A lower bound worked in full for vinylallene (C₅H₆) with C3–C4 at 1.9 Å, (4e, 4o)

The model geometry is Cs, with these bond lengths in Å: C1–C2 1.33; C2–C3 1.45; C3–C4 1.31; C4–C5 1.29; C1–H1 1.08; C1–H2 1.08; C2–H3 1.08; C3–H4 1.08; C5–H5, C5–H6 1.08. Angles: C3–C4–C5 180°, C4–C3–C2 123°, C1–C2–C3 123°, H4–C3–C2 117°, H3–C2–C3 116°, H1–C1–C2 122°, H2–C1–C2 122°, H5–C5–C4 122°. Dihedrals: H5–C5–C3–C2 −90°, C4–C3–C2–C1 180°, H4–C3–C2–C1 0°, H3–C2–C3–C4 0°, H1–C1–C2–C3 0°, H2–C1–C2–C3 180°. From there C3–C4 is set to 1.9 Å, the pieces moving rigidly. H is the Coulomb Hamiltonian of 4 electrons in the 4 natural orbitals of a ¹A′ CASSCF/6-31G solution, with 16 inner orbitals (14 a′, 2 a″) kept full.

Orbitals (Cs labels; main atomic weights):
1 (a′): σ(C3–C4); C4 2p 34%, C3 2p 33%, C4 2s 23%
2 (a″): π(C3–C4); C3 2p 49%, C4 2p 43%
3 (a″): π*(C3–C4); C4 2p 50%, C3 2p 40%
4 (a′): σ*(C3–C4); C3 2p 38%, C4 2s 22%, C4 2p 19%

With E_pq = Σ_σ a†_pσ a_qσ, and leaving out the constant energy of the nuclei and inner orbitals, H = Σ h_pq E_pq + ½ Σ (pq|rs)(E_pq E_rs − δ_qr E_ps). The integrals below, rounded to whole millihartrees (mEh), define this finite model, whose lower bounds say nothing about the continuum. Those not related to them by permutation symmetry are zero.
h₁₁ = −1931, h₂₂ = −1434, h₃₃ = −1346, h₄₄ = −1492, h₁₄ = 36, h₂₃ = 31
(11|11) = 565, (22|22) = 378, (33|33) = 413, (44|44) = 567, (11|22) = 410, (11|33) = 418, (11|44) = 545, (22|33) = 389, (22|44) = 421, (33|44) = 435
(12|12) = 40, (13|13) = 23, (14|14) = 159, (23|23) = 150, (24|24) = 28, (34|34) = 37
(11|14) = −30, (11|23) = −29, (12|13) = −11, (12|24) = −1, (12|34) = 35, (13|24) = 24, (13|34) = −10, (14|22) = 3, (14|23) = 123, (14|33) = −19, (14|44) = 9, (22|23) = 4, (23|33) = −22, (23|44) = 4, (24|34) = −1

Enclose its lowest singlet energy E by a trial state and a certificate short enough to check.

Energy bounds are rounded outwards (lower ones down, upper ones up), and floors on eigenvalues and the certificate's constant are rounded down. Gaps come from the printed energies.

The determinant Φ with occupations |2200⟩ has E₀ = 2h₁₁ + 2h₂₂ + (11|11) + (22|22) + 4(11|22) − 2(12|12) = −4227. These orthogonal functions have its spin:
E₃₂²Φ/2, with coupling to Φ (23|23) = 150, lies −2h₂₂ + 2h₃₃ − (22|22) + (33|33) − 4(11|22) + 4(11|33) + 2(12|12) − 2(13|13) = 277 above it
E₄₁²Φ/2, with coupling to Φ (14|14) = 159, lies −2h₁₁ + 2h₄₄ − (11|11) + (44|44) − 4(11|22) + 4(22|44) + 2(12|12) − 2(24|24) = 948 above it
E₃₂E₄₁Φ, with squared norm 4 and coupling to Φ −2(13|24) + 4(14|23) = 444
E₃₁²E₄₂²Φ/4, with coupling to Φ 0
On Φ and these, H − E₀ has the lower triangle [0; 150, 277; 159, 0, 948; 444, 422, 422, 3548; 0, 159, 150, 444, 1197]. The coefficients 1, −0.35, −0.13, −0.07, 0.08 give E ≤ −4227 − 122.1387/1.1654 ≤ −4331.80. Full CI, which is numerically exact, gives E ≤ −4342.062, so the correlation energy E₀ − E is 115.062 mEh.

On 4 electrons, H is a sum over pairs of K = (h + h′)/3 + v, where h and h′ act on the pair's two electrons and v is their repulsion. A singlet has on average 3 singlet and 3 triplet pairs. Each costs at least K's lowest eigenvalue for its spin (the D condition). The normalized pair 11 has 2×(−1931)/3 + 565 = −722.3, and 12 has (−1931 − 1434)/3 + 410 ± 40. Here are K's blocks, as rounded lower triangles, each with a floor on its eigenvalues that was proved by exact elimination.
Singlet 11, 14, 22, 23, 33, 44: [−722.3; −25.5, −437.0; 40.0, −1.4, −578.0; −15.6, 59.0, 20.3, −387.7; 23.0, −14.1, 150.0, −16.5, −484.3; 159.0, 29.7, 28.0, −1.4, 37.0, −427.7] ≥ −799.2
Singlet 12, 13, 24, 34: [−671.7; −29.7, −651.3; 14.0, 158.0, −526.3; 147.0, −17.0, 13.3, −474.0] ≥ −775.4
Triplet 12, 13, 24, 34: [−751.7; −7.7, −697.3; −16.0, −88.0, −582.3; −99.0, −3.0, 15.3, −548.0] ≥ −794.7
Triplet 14, 23: [−755.0; 11.0, −687.7] ≥ −756.8
So E ≥ −3×799.2 − 3×794.7 = −4781.7, a gap of 382% of the correlation energy.

Holes give the Q condition. The full shell has the Fock elements F₁₁ = −1931 + 565 + 2×410 − 40 + 2×418 − 23 + 2×545 − 159 = 1158, F₂₂ = −1434 + 378 + 2×410 − 40 + 2×389 − 150 + 2×421 − 28 = 1166, F₃₃ = −1346 + 413 + 2×418 − 23 + 2×389 − 150 + 2×435 − 37 = 1341, F₄₄ = −1492 + 567 + 2×545 − 159 + 2×421 − 28 + 2×435 − 37 = 1653, F₁₄ = −6 and F₂₃ = −25, and the energy tr(h + F) = −885. Its 4 holes have −F for h and the same repulsion, and form 3 singlet and 3 triplet pairs.
Singlet 11, 14, 22, 23, 33, 44: [−207.0; −39.6, −233.0; 40.0, −1.4, −399.3; −15.6, 59.0, 17.4, −296.7; 23.0, −14.1, 150.0, −19.3, −481.0; 159.0, 15.6, 28.0, −1.4, 37.0, −535.0] ≥ −615.6
Singlet 12, 13, 24, 34: [−324.7; −31.7, −392.0; 4.0, 158.0, −490.7; 147.0, −27.0, 11.3, −526.0] ≥ −618.9
Triplet 12, 13, 24, 34: [−404.7; −9.7, −438.0; −6.0, −88.0, −546.7; −99.0, 7.0, 13.3, −600.0] ≥ −643.6
Triplet 14, 23: [−551.0; 11.0, −596.7] ≥ −599.3
So E ≥ −885 − 3×618.9 − 3×643.6 = −4672.5, a gap of 287%.

Subtracting squares first does better. Let γ_pq = ⟨E_pq⟩ and Γ_pq,rs = Σ_στ ⟨a†_pσ a†_qτ a_sτ a_rσ⟩ = Γ_qp,sr = Γ_rs,pq in a real state, so that ⟨H⟩ = Σ h_pq γ_pq + ½ Σ (pr|qs) Γ_pq,rs. ‖B‖² is ⟨B†B⟩ summed over any spin components, P†_pq = a†_p↑a†_q↓ + a†_q↑a†_p↓ (one term if p = q), and σ_pq = a†_p σ a_q with Pauli's matrices.
s₁ = ‖E₁₄ + 0.64E₂₃ + 0.4E₃₂ + 0.26E₄₁‖² = 0.0676γ₁₁ + 0.16γ₂₂ + 0.4096γ₃₃ + γ₄₄ + 1.0676Γ₁₄,₄₁ + 0.5696Γ₂₃,₃₂ + 0.52Γ₁₁,₄₄ + 1.1328Γ₁₂,₄₃ + 1.488Γ₁₃,₄₂ + 0.512Γ₂₂,₃₃
s₂ = ‖E₁₂ + 0.5E₄₃‖² = γ₂₂ + 0.25γ₃₃ + Γ₁₂,₂₁ + 0.25Γ₃₄,₄₃ + Γ₁₃,₂₄
s₃ = ‖P†₁₁ − 0.53P†₁₄ − 0.21P†₂₃ + 0.17P†₄₄‖² = 1.6789 − 1.2809γ₁₁ − 0.0441γ₂₂ − 0.0441γ₃₃ − 0.3098γ₄₄ + 1.2402γ₁₄ + 0.5Γ₁₁,₁₁ + 0.2809Γ₁₄,₁₄ + 0.2809Γ₁₄,₄₁ + 0.0441Γ₂₃,₂₃ + 0.0441Γ₂₃,₃₂ + 0.01445Γ₄₄,₄₄ − 1.06Γ₁₁,₁₄ − 0.42Γ₁₁,₂₃ + 0.17Γ₁₁,₄₄ + 0.2226Γ₁₄,₂₃ + 0.2226Γ₁₄,₃₂ − 0.1802Γ₁₄,₄₄ − 0.0714Γ₂₃,₄₄
s₄ = ‖σ₁₁ + 0.54σ₄₄ + 0.4σ₂₂‖² = 3γ₁₁ + 0.48γ₂₂ + 0.8748γ₄₄ − 3Γ₁₁,₁₁ − 0.8Γ₁₂,₁₂ − 1.6Γ₁₂,₂₁ − 1.08Γ₁₄,₁₄ − 2.16Γ₁₄,₄₁ − 0.48Γ₂₂,₂₂ − 0.432Γ₂₄,₂₄ − 0.864Γ₂₄,₄₂ − 0.8748Γ₄₄,₄₄
s₅ = ‖P†₁₁ + 0.43P†₂₂ + 0.19P†₄₄ + 0.18P†₃₃‖² = 1.2534 − γ₁₁ − 0.1849γ₂₂ − 0.0324γ₃₃ − 0.0361γ₄₄ + 0.5Γ₁₁,₁₁ + 0.09245Γ₂₂,₂₂ + 0.0162Γ₃₃,₃₃ + 0.01805Γ₄₄,₄₄ + 0.43Γ₁₁,₂₂ + 0.18Γ₁₁,₃₃ + 0.19Γ₁₁,₄₄ + 0.0774Γ₂₂,₃₃ + 0.0817Γ₂₂,₄₄ + 0.0342Γ₃₃,₄₄
s₆ = ‖P†₂₂ + 0.64P†₂₃ + 0.21P†₃₃‖² = 1.8633 − 1.4096γ₂₂ − 0.4537γ₃₃ − 1.5488γ₂₃ + 0.5Γ₂₂,₂₂ + 0.4096Γ₂₃,₂₃ + 0.4096Γ₂₃,₃₂ + 0.02205Γ₃₃,₃₃ + 1.28Γ₂₂,₂₃ + 0.21Γ₂₂,₃₃ + 0.2688Γ₂₃,₃₃
s₇ = ‖σ₁₃ + 0.56σ₁₂ + 0.3σ₄₃ − 0.16σ₄₂‖² = 1.0176γ₂₂ + 3.27γ₃₃ + 3.072γ₂₃ − 0.6272Γ₁₂,₁₂ − 0.3136Γ₁₂,₂₁ − 2Γ₁₃,₁₃ − Γ₁₃,₃₁ − 0.0512Γ₂₄,₂₄ − 0.0256Γ₂₄,₄₂ − 0.18Γ₃₄,₃₄ − 0.09Γ₃₄,₄₃ − 2.24Γ₁₂,₁₃ + 0.1792Γ₁₂,₂₄ − 1.12Γ₁₂,₃₁ + 0.32Γ₁₂,₃₄ + 0.3584Γ₁₂,₄₂ + 0.64Γ₁₂,₄₃ − 0.336Γ₁₃,₂₄ − 0.6Γ₁₃,₃₄ − 0.672Γ₁₃,₄₂ − 1.2Γ₁₃,₄₃ + 0.192Γ₂₄,₃₄ + 0.096Γ₂₄,₄₃
s₈ = ‖σ₄₄ + 0.8σ₃₃‖² = 1.92γ₃₃ + 3γ₄₄ − 1.92Γ₃₃,₃₃ − 1.6Γ₃₄,₃₄ − 3.2Γ₃₄,₄₃ − 3Γ₄₄,₄₄
s₉ = ‖P†₁₄ + 0.88P†₂₃ + 0.69P†₁₁ + 0.12P†₄₄‖² = 4.0393 − 1.4761γ₁₁ − 0.7744γ₂₂ − 0.7744γ₃₃ − 1.0144γ₄₄ − 1.62γ₁₄ + 0.23805Γ₁₁,₁₁ + Γ₁₄,₁₄ + Γ₁₄,₄₁ + 0.7744Γ₂₃,₂₃ + 0.7744Γ₂₃,₃₂ + 0.0072Γ₄₄,₄₄ + 1.38Γ₁₁,₁₄ + 1.2144Γ₁₁,₂₃ + 0.0828Γ₁₁,₄₄ + 1.76Γ₁₄,₂₃ + 1.76Γ₁₄,₃₂ + 0.24Γ₁₄,₄₄ + 0.2112Γ₂₃,₄₄

In ⟨H⟩ − 168s₁ − 53.4s₂ − 70s₃ − 32.7s₄ − 83s₅ − 24.9s₆ − 14s₇ − 23.9s₈ − 6s₉, these coefficients change:
constant: −1.6789×70 − 1.2534×83 − 1.8633×24.9 − 4.0393×6 ≥ −292.19
γ₁₁: −1931 − 0.0676×168 + 1.2809×70 − 3×32.7 + 83 + 1.4761×6 ≈ −1858.94
γ₂₂: −1434 − 0.16×168 − 53.4 + 0.0441×70 − 0.48×32.7 + 0.1849×83 + 1.4096×24.9 − 1.0176×14 + 0.7744×6 ≈ −1486.04
γ₃₃: −1346 − 0.4096×168 − 0.25×53.4 + 0.0441×70 + 0.0324×83 + 0.4537×24.9 − 3.27×14 − 1.92×23.9 + 0.7744×6 ≈ −1498.11
γ₄₄: −1492 − 168 + 0.3098×70 − 0.8748×32.7 + 0.0361×83 − 3×23.9 + 1.0144×6 ≈ −1729.54
γ₁₄: 72 − 1.2402×70 + 1.62×6 ≈ −5.09
γ₂₃: 62 + 1.5488×24.9 − 3.072×14 ≈ 57.56
Γ₁₁,₁₁: 282.5 − 0.5×70 + 3×32.7 − 0.5×83 − 0.23805×6 ≈ 302.67
Γ₁₂,₁₂: 410 + 0.8×32.7 + 0.6272×14 ≈ 444.94
Γ₁₂,₂₁: 40 − 53.4 + 1.6×32.7 + 0.3136×14 ≈ 43.31
Γ₁₃,₁₃: 418 + 2×14 = 446
Γ₁₃,₃₁: 23 + 14 = 37
Γ₁₄,₁₄: 545 − 0.2809×70 + 1.08×32.7 − 6 ≈ 554.65
Γ₁₄,₄₁: 159 − 1.0676×168 − 0.2809×70 + 2.16×32.7 − 6 ≈ 24.61
Γ₂₂,₂₂: 189 + 0.48×32.7 − 0.09245×83 − 0.5×24.9 ≈ 184.57
Γ₂₃,₂₃: 389 − 0.0441×70 − 0.4096×24.9 − 0.7744×6 ≈ 371.07
Γ₂₃,₃₂: 150 − 0.5696×168 − 0.0441×70 − 0.4096×24.9 − 0.7744×6 ≈ 36.37
Γ₂₄,₂₄: 421 + 0.432×32.7 + 0.0512×14 ≈ 435.84
Γ₂₄,₄₂: 28 + 0.864×32.7 + 0.0256×14 ≈ 56.61
Γ₃₃,₃₃: 206.5 − 0.0162×83 − 0.02205×24.9 + 1.92×23.9 ≈ 250.49
Γ₃₄,₃₄: 435 + 0.18×14 + 1.6×23.9 = 475.76
Γ₃₄,₄₃: 37 − 0.25×53.4 + 0.09×14 + 3.2×23.9 = 101.39
Γ₄₄,₄₄: 283.5 − 0.01445×70 + 0.8748×32.7 − 0.01805×83 + 3×23.9 − 0.0072×6 ≈ 381.25
Γ₁₁,₁₄: −60 + 1.06×70 − 1.38×6 = 5.92
Γ₁₁,₂₂: 40 − 0.43×83 = 4.31
Γ₁₁,₂₃: −22 + 0.42×70 − 1.2144×6 ≈ 0.11
Γ₁₁,₃₃: 23 − 0.18×83 = 8.06
Γ₁₁,₄₄: 159 − 0.52×168 − 0.17×70 − 0.19×83 − 0.0828×6 ≈ 43.47
Γ₁₂,₁₃: −58 + 2.24×14 = −26.64
Γ₁₂,₂₄: −2 − 0.1792×14 ≈ −4.51
Γ₁₂,₃₁: −22 + 1.12×14 = −6.32
Γ₁₂,₃₄: 48 − 0.32×14 = 43.52
Γ₁₂,₄₂: 6 − 0.3584×14 ≈ 0.98
Γ₁₂,₄₃: 246 − 1.1328×168 − 0.64×14 ≈ 46.73
Γ₁₃,₂₄: 70 − 53.4 + 0.336×14 ≈ 21.3
Γ₁₃,₃₄: −20 + 0.6×14 = −11.6
Γ₁₃,₄₂: 246 − 1.488×168 + 0.672×14 ≈ 5.42
Γ₁₃,₄₃: −38 + 1.2×14 = −21.2
Γ₁₄,₂₃: 70 − 0.2226×70 − 1.76×6 ≈ 43.86
Γ₁₄,₃₂: 48 − 0.2226×70 − 1.76×6 ≈ 21.86
Γ₁₄,₄₄: 18 + 0.1802×70 − 0.24×6 ≈ 29.17
Γ₂₂,₂₃: 8 − 1.28×24.9 ≈ −23.87
Γ₂₂,₃₃: 150 − 0.512×168 − 0.0774×83 − 0.21×24.9 ≈ 52.33
Γ₂₂,₄₄: 28 − 0.0817×83 ≈ 21.22
Γ₂₃,₃₃: −44 − 0.2688×24.9 ≈ −50.69
Γ₂₃,₄₄: −2 + 0.0714×70 − 0.2112×6 ≈ 1.73
Γ₂₄,₃₄: 8 − 0.192×14 ≈ 5.31
Γ₂₄,₄₃: −2 − 0.096×14 ≈ −3.34
Γ₃₃,₄₄: 37 − 0.0342×83 ≈ 34.16
Sharing each, unrounded, among its equal moments gives new integrals, and a new K.
Singlet 11, 14, 22, 23, 33, 44: [−633.95; 2.99, −616.89; 4.31, −1.41, −621.55; 0.08, 32.86, −3.31, −587.28; 8.06, −14.14, 52.33, −22.28, −497.75; 43.47, 19.43, 21.22, 1.22, 34.16, −390.52] ≥ −641.60
Singlet 12, 13, 24, 34: [−626.74; −6.89, −636.02; −2.61, 13.36, −579.41; 45.12, −17.25, 10.58, −498.73] ≥ −641.61
Triplet 12, 13, 24, 34: [−713.36; −0.57, −710.02; −1.90, 7.94, −692.63; −1.60, 5.65, 13.92, −701.51] ≥ −713.65
Triplet 14, 23: [−666.12; 11.00, −660.03] ≥ −674.49
So E ≥ −292.19 − 3×641.61 − 3×713.65 = −4357.97, a gap of 14%, and with the short trial state −4357.97 ≤ E ≤ −4331.80.

What each square buys, with the weights optimized afresh each time:
square | E ≥ with those up to it | E ≥ with all but it
s₁ | −4613 | −4628
s₂ | −4529.6 | −4448.3
s₃ | −4511.5 | −4399.8
s₄ | −4465.7 | −4510.8
s₅ | −4422.6 | −4414.1
s₆ | −4393.0 | −4377.8
s₇ | −4376.1 | −4383.6
s₈ | −4360.0 | −4374.2
s₉ | −4357.0 | −4360.0

A semidefinite program over all squares of aa, a†a† and a†a (DQG) certifies −4347.27 (a gap of 4.5%, in 0.01 s). Adding T1 and T2′, the sums of two squares of cubic operators whose three-electron terms cancel, gives −4342.486 (a gap of 0.37%, in 0.04 s).